Nucleation of superconductivity in a film in a uniform magnetic field

The linearized Ginzburg–Landau operator H = −∂²/∂x² + (−i∂/∂y − A(x))² acts in the continuum strip, with ∂ψ/∂x = 0 at x = 0 and ∂ψ/∂x = −ψ at x = 2. The field B = A′ is 1 for 0 < x < 2, and A(0) = 0. Enclose E, the bottom of the spectrum.

Bounds are rounded outwards (lower ones down, upper ones up), and the least values of G and the parabolas' minima are rounded down. Gaps come from the printed numbers.

Here A = x. For ψ = e^(iky)f(x), the potential for f is (A − k)², with lowest level E(k).

From above, take f = 25 − 4x² on 0 < x < 2.
x | ∫f² | ∫f′² | ∫Af² | ∫A²f²
0 to 2 | 12286/15 | 512/3 | 1862/3 | 14264/21
The best k is ⟨A⟩ ≈ 0.75777, with energy 0.2084 + 0.8293 − 0.5742 + 0.0989 (the last from the boundary), so E ≤ 0.563.

At k = 0.7, for any continuous F, expanding ∫(f′ + Ff)² ≥ 0 bounds E(k) by the least of G = F′ − F² + (A − 0.7)².
x | F | G | least
0 to 0.25 | 0.28x | 0.77 − 1.4x + 0.9216x² | 0.477
0.25 to 0.5 | −0.05 + 0.48x | 0.9675 − 1.352x + 0.7696x² | 0.483
0.5 to 0.75 | −0.09 + 0.56x | 1.0419 − 1.2992x + 0.6864x² | 0.453
0.75 to 1 | −0.12 + 0.6x | 1.0756 − 1.256x + 0.64x² | 0.459
1 to 1.25 | −0.12 + 0.6x | 1.0756 − 1.256x + 0.64x² | 0.459
1.25 to 1.5 | −0.07 + 0.56x | 1.0451 − 1.3216x + 0.6864x² | 0.465
1.5 to 1.75 | 0.11 + 0.44x | 0.9179 − 1.4968x + 0.8064x² | 0.487
1.75 to 2 | 0.6 + 0.16x | 0.29 − 1.592x + 0.9744x² | 0.488
The boundary terms have the right sign, as F(0) = 0 ≥ 0 and F(2) = 0.92 ≤ 1, so E(0.7) ≥ 0.453, against an uncertified estimate of 0.555.

A ranges from 0 to 2, and beyond those k the potential only rises. In between, E(k) − k² is a minimum of functions linear in k, so it's concave and lies above its chords. Fine step potentials bound E(k) at each node:
k | E(k) ≥ | parabola below E back to the last node (rounded) | its minimum
0 | 0.971 | – | –
0.6 | 0.568 | k² − 1.2717k + 0.9710 | 0.568 at 0.6
0.73 | 0.553 | k² − 1.4454k + 1.0752 | 0.552 at 0.72
0.8 | 0.555 | k² − 1.5014k + 1.1161 | 0.552 at 0.751
1 | 0.598 | k² − 1.5850k + 1.1830 | 0.555 at 0.8
2 | 1.599 | k² − 1.9990k + 1.5970 | 0.598 at 1
The weakest stretch, 0.73 to 0.8, gives E ≥ 0.552.

Finite elements at k = 0.746 give E ≤ 0.553225. Adding nodes where the bound is weakest, with each E(k) bounded to five places:
nodes | weakest k | lower | gap/max abs(B) | seconds
2 | 0.84 | 0.26 | 0.29 | 0.06
4 | 0.66 | 0.535 | 0.018 | 0.1
7 | 0.74 | 0.553144 | 8.1e-5 | 0.1
With 7 nodes, the parabolas stay above the unrounded upper bound outside [0.73, 0.8], so any minimizing k lies there.

At k = 0.746, ⟨x⟩ ≈ 0.75, ⟨(A − k)²⟩ ≈ 0.249 and E″ ≈ 1.4 (uncertified). The commutator bound H ≥ B ≥ 1 is false here, as it omits a boundary term.